Barta and Temple with polynomials for a Coulomb-plus-linear potential in a ball

(a) A particle in the unit ball, with ψ = 0 on the boundary, has H = −∇² + V with V = 1/r − 8r (ħ²/2m = 1). E₀ is its lowest energy with angular momentum ℓ = 1. Enclose E₀.
(b) As in (a), with V = 1/r − 20r.
(c) As in (a), with V = 1/r − 30r.

Bounds are rounded outwards (lower ones down, upper ones up), the second level without V is rounded down, and energy variances are rounded up. Gaps and percentages come from the rounded numbers as printed.

(a) Writing ψ = rYf(r), with Y a spherical harmonic, makes f a radial function in 5 dimensions, with ∇²f = f″ + 4f′/r and weight r⁴.

If f > 0 inside, Barta's inequality gives E₀ ≥ inf U, where U = Hf/f.

For f = (1 − r)(1 − r/2) = 1 − 3r/2 + r²/2, Hf = 7/r − 13/2 − 15r/2 + 12r² − 4r³, and
  r(2 − r)(1 − r)(U − 14) = 14 − 41r + 27r² + 10r³ − 8r⁴ = (r − 3/4)²[(1 − r)(10 + 8r) + 63/32] + (529/32)(r − 61/92)² ≥ 0
so E₀ ≥ 14.

For f = (1 − r)(1 + r − 5r²/4) = 1 − 9r²/4 + 5r³/4, Hf = 1/r + 45/2 − 131r/4 + 5r²/4 + 18r³ − 10r⁴, and
  r(4 + 4r − 5r²)(U − 163/10) = 4 + 144r/5 − 511r²/5 + 99r³/2 + 40r⁴ = r(r − 5/8)²(199/2 + 40r) + (131/20)(r − 3/4)² + (101/320 − 31r/128) ≥ 0
so E₀ ≥ 163/10 = 16.3.

Without V the second level of this sector is j² > 59, with j the second zero of the Bessel function of order 3/2. As
  r(V + 7) = 1 + 7r − 8r² = (1 − r)(1 + 8r) ≥ 0
H's second level is E₁ ≥ 59 − 7 = 52 = ρ. If E₁ ≥ ρ, then (H − E₀)(H − ρ) ≥ 0, so a state of mean energy η < ρ and variance σ² gives Temple's bounds η − σ²/(ρ − η) ≤ E₀ ≤ η.

For f = 1 + r − 4r² + 2r³, (H − 17)f = −3/r + 24 − 65r + 62r² − 2r³ − 16r⁴. Averaging over the normalized measure, ⟨rⁿ⟩ = 5/(n + 5). Then
  ‖f‖² = ⟨1 + 2r − 7r² − 4r³ + 20r⁴ − 16r⁵ + 4r⁶⟩ = 1 + 5/3 − 5 − 5/2 + 100/9 − 8 + 20/11 = 19/198
  (f, (H − 17)f) = ⟨−3/r + 21 − 29r − 105r² + 368r³ − 396r⁴ + 116r⁵ + 60r⁶ − 32r⁷⟩ = −15/4 + 21 − 145/6 − 75 + 230 − 220 + 58 + 300/11 − 40/3 = 1/44
  ‖(H − 17)f‖² = ⟨9/r² − 144/r + 966 − 3492r + 7213r² − 8060r³ + 3336r⁴ + 1832r⁵ − 1980r⁶ + 64r⁷ + 256r⁸⟩ = 15 − 180 + 966 − 2910 + 36065/7 − 10075/2 + 5560/3 + 916 − 900 + 80/3 + 1280/13 = 19/182
so η = 17 + (1/44)/(19/198) = 655/38 and σ² = (19/182)/(19/198) − (9/38)² < 1.04. Thus E₀ ≥ 655/38 − 1.04/(52 − 655/38) > 17.2069.

So 17.2069 ≤ E₀ ≤ 17.2369, a gap of 0.15% of the kinetic energy (20.3). Numerically (uncertified) E₀ ≈ 17.22247. On the same scale the lower bounds 14.0000, 16.3000 and 17.2069 miss it by 16%, 4.5% and 0.077%, and the upper by 0.071%.

(b) For f = (1 − r)(1 + r/2) = 1 − r/2 − r²/2, Hf = 3/r + 9/2 − 41r/2 + 10r² + 10r³, and
  r(1 − r)(2 + r)(U − 17/3) = 6 − 7r/3 − 106r²/3 + 77r³/3 + 20r⁴ = (r − 3/5)²(718/45 + 149r/3 + 20r²) + (10/9)(r − 12/25)² ≥ 0
so E₀ ≥ 17/3 > 5.666.

For f = (1 − r)(1 + r − r²) = 1 − 2r² + r³, Hf = 1/r + 20 − 40r + r² + 40r³ − 20r⁴, and
  r(1 − r)(1 + r − r²)(U − 15/2) = 1 + 25r/2 − 40r² + 16r³ + 65r⁴/2 − 20r⁵ = (r − 7/10)²[r(1 − r)(31/2 + 20r) + 83r/5 + 147/200] + 2(r − 11/20)² + 697/20000 ≥ 0
so E₀ ≥ 15/2 = 7.5.

As
  r(V + 19) = 1 + 19r − 20r² = (1 − r)(1 + 20r) ≥ 0
H's second level is E₁ ≥ 59 − 19 = 40 = ρ.

For f = 1 + r − 4r² + 2r³, (H − 10)f = −3/r + 31 − 70r + 22r² + 60r³ − 40r⁴. Averaging over the normalized measure, ⟨rⁿ⟩ = 5/(n + 5). Then
  ‖f‖² = ⟨1 + 2r − 7r² − 4r³ + 20r⁴ − 16r⁵ + 4r⁶⟩ = 1 + 5/3 − 5 − 5/2 + 100/9 − 8 + 20/11 = 19/198
  (f, (H − 10)f) = ⟨−3/r + 28 − 27r − 178r² + 424r³ − 208r⁴ − 236r⁵ + 280r⁶ − 80r⁷⟩ = −15/4 + 28 − 45/2 − 890/7 + 265 − 1040/9 − 118 + 1400/11 − 100/3 = −25/2772
  ‖(H − 10)f‖² = ⟨9/r² − 186/r + 1381 − 4472r + 5904r² + 880r³ − 10396r⁴ + 8240r⁵ + 1840r⁶ − 4800r⁷ + 1600r⁸⟩ = 15 − 465/2 + 1381 − 11180/3 + 29520/7 + 550 − 51980/9 + 4120 + 9200/11 − 2000 + 8000/13 = 3043/18018
so η = 10 + (−25/2772)/(19/198) = 2635/266 and σ² = (3043/18018)/(19/198) − (25/266)² < 1.76. Thus E₀ ≥ 2635/266 − 1.76/(40 − 2635/266) > 9.847.

So 9.847 ≤ E₀ ≤ 9.907, a gap of 0.29% of the kinetic energy (20.5). Numerically (uncertified) E₀ ≈ 9.8698. On the same scale the lower bounds 5.666, 7.500 and 9.847 miss it by 21%, 12% and 0.11%, and the upper by 0.18%.

(c) For f = (1 − r)(1 + r/2) = 1 − r/2 − r²/2, Hf = 3/r + 9/2 − 61r/2 + 15r² + 15r³, and
  r(1 − r)(2 + r)(U + 1) = 6 + 11r − 62r² + 29r³ + 30r⁴ = r(r − 2/3)²(69 + 30r) + (50/3)(r − 3/5)² + r/3 ≥ 0
so E₀ ≥ −1.

For f = (1 − r)(1 + 5r/4 − 5r²/4) = 1 + r/4 − 5r²/2 + 5r³/4, Hf = 101/4 − 55r − 25r²/4 + 75r³ − 75r⁴/2, and
  (1 − r)(4 + 5r − 5r²)(U − 3/4) = 98 − 883r/4 − 35r²/2 + 1185r³/4 − 150r⁴ = (r − 3/4)²[(1 − r)(315/4 + 150r) + 95] + (17/64 − 13r/64) ≥ 0
so E₀ ≥ 3/4 > 0.7.

As
  r(V + 29) = 1 + 29r − 30r² = (1 − r)(1 + 30r) ≥ 0
H's second level is E₁ ≥ 59 − 29 = 30 = ρ.

For f = 1 − r, (H − 4)f = 5/r − 5 − 26r + 30r². Averaging over the normalized measure, ⟨rⁿ⟩ = 5/(n + 5). Then
  ‖f‖² = ⟨1 − 2r + r²⟩ = 1 − 5/3 + 5/7 = 1/21
  (f, (H − 4)f) = ⟨5/r − 10 − 21r + 56r² − 30r³⟩ = 25/4 − 10 − 35/2 + 40 − 75/4 = 0
  ‖(H − 4)f‖² = ⟨25/r² − 50/r − 235 + 560r + 376r² − 1560r³ + 900r⁴⟩ = 125/3 − 125/2 − 235 + 1400/3 + 1880/7 − 975 + 500 = 185/42
so η = 4 and σ² = (185/42)/(1/21) = 185/2. Thus E₀ ≥ 4 − (185/2)/(30 − 4) = 23/52 > 0.4.

So 0.7 ≤ E₀ ≤ 4.0, a gap of 16% of the kinetic energy (20.8). Numerically (uncertified) E₀ ≈ 3.62. On the same scale the lower bounds −1.0, 0.7 and 0.4 miss it by 22%, 14% and 15%, and the upper by 1.8%.